A one-dimensional mixture of two Bose gases and one Fermi gas with contact repulsion

Spinless particles fill an infinite line, with ħ = 1, total density 1 and pair potentials λc δ(x − x′). We bound the ground-state energy per particle, E, at λ = 0.02, 0.2, 0.5 and 2.

Species | Density | Mass | c with A | c with B | c with C
A (boson) | 0.2 | 1 | 3 | 2 | 2
B (boson) | 0.4 | 1 | 2 | 5 | 5
C (fermion) | 0.4 | 1 | 2 | 5 | –

Bounds on E and e(γ) are rounded outwards (lower ones down, upper ones up). Gaps come from the printed numbers.

A Lieb–Liniger gas of density n, inverse mass μ and coupling g has the energy density μn³e(γ)/2, with γ = g/(μn). Here e rises from γ at weak coupling to π²/3, and is enclosed from its integral equation, at the unrounded γ. The lowest state of any symmetry is bosonic, so this is a lower bound for any set of species that share μ and g. Split H into such pieces, where the μ's of those that hold a species add to at most its 1/mass, and the g's of those that hold a pair to at most its λc. The pieces' energies add to a lower bound. Like fermions never meet, so their coupling counts as ∞.

λ | Piece | n | μ | g | γ | e(γ) ≥ | Energy
0.02 | ABC | 1 | 0.03 | 0.04 | 1.33 | 0.79234 | 0.01189
0.02 | BC | 0.8 | 0.032 | 0.06 | 2.34 | 1.1637 | 0.00953
0.02 | A | 0.2 | 0.97 | 0.02 | 0.103 | 0.089732 | 0.00035
0.02 | C | 0.4 | 0.938 | ∞ | ∞ | 3.2898 | 0.09875
So E ≥ 0.1205.
0.2 | ABC | 1 | 0.3 | 0.4 | 1.33 | 0.7923 | 0.1188
0.2 | BC | 0.8 | 0.32 | 0.6 | 2.34 | 1.163 | 0.0953
0.2 | A | 0.2 | 0.7 | 0.2 | 1.43 | 0.8327 | 0.0023
0.2 | C | 0.4 | 0.38 | ∞ | ∞ | 3.289 | 0.0400
So E ≥ 0.256.
0.5 | ABC | 1 | 0.49 | 1 | 2.04 | 1.064 | 0.2607
0.5 | BC | 0.8 | 0.506 | 1.5 | 3.71 | 1.521 | 0.1970
0.5 | A | 0.2 | 0.51 | 0.5 | 4.90 | 1.752 | 0.0036
0.5 | C | 0.4 | 0.004 | ∞ | ∞ | 3.289 | 0.0004
So E ≥ 0.461.
2 | ABC | 1 | 0.62 | 4 | 6.45 | 1.977 | 0.6129
2 | BC | 0.8 | 0.38 | 6 | 19.7 | 2.717 | 0.2643
2 | A | 0.2 | 0.38 | 2 | 26.3 | 2.844 | 0.0043
So E ≥ 0.881.

From above, a group of species shares one Lieb–Liniger wavefunction, with μ averaged over its particles and g over its pairs. Groups that overlap are independent, and add the mean field λc n n′ for each two of their species. Separate domains divide the line; n is then the density inside one, and its energy is weighted by its share.

λ | Group | Domain (share) | n | μ | g | γ | e(γ) ≤ | Energy
0.02 | A | 1 (1) | 0.2 | 1 | 0.06 | 0.300 | 0.2361 | 0.00094
0.02 | B | 1 (1) | 0.4 | 1 | 0.1 | 0.250 | 0.2010 | 0.00643
0.02 | C | 1 (1) | 0.4 | 1 | ∞ | ∞ | 3.290 | 0.10528
Mean field adds 0.02240, so E ≤ 0.1351.
0.2 | A | 1 (1) | 0.2 | 1 | 0.6 | 3.00 | 1.353 | 0.0054
0.2 | B | 1 (1) | 0.4 | 1 | 1 | 2.50 | 1.212 | 0.0388
0.2 | C | 1 (1) | 0.4 | 1 | ∞ | ∞ | 3.290 | 0.1053
Mean field adds 0.2240, so E ≤ 0.374.
0.5 | A | 1 (0.64) | 5/16 | 1 | 1.5 | 4.80 | 1.7351 | 0.0169
0.5 | C | 1 (0.64) | 0.625 | 1 | ∞ | ∞ | 3.2899 | 0.2570
0.5 | B | 2 (0.36) | 10/9 | 1 | 2.5 | 2.25 | 1.1341 | 0.2800
Mean field adds 0.1250, so E ≤ 0.679.
2 | AB | 1 (0.54) | 10/9 | 1 | 62/9 | 6.20 | 1.9452 | 0.7204
2 | C | 2 (0.46) | 20/23 | 1 | ∞ | ∞ | 3.2899 | 0.4975
So E ≤ 1.218.

Method | λ = 0.02 | λ = 0.2 | λ = 0.5 | λ = 2
E ≥, pieces of one species (0.02 s per λ) | 0.1126 | 0.149 | 0.176 | 0.207
E ≥, pieces of up to two species (0.05 s) | 0.1184 | 0.224 | 0.376 | 0.641
E ≥, pieces of up to three species (0.06 s) | 0.1205 | 0.256 | 0.461 | 0.881
E ≤, all independent | 0.1351 | 0.374 | 0.737 | 2.448
E ≤, one group | 1.6450 | 1.645 | 1.645 | 1.645
E ≤, all apart | 0.2360 | 0.565 | 0.825 | 1.271
E ≤, best grouping | 0.1351 | 0.374 | 0.679 | 1.218
best gap/upper bound | 11% | 32% | 32% | 28%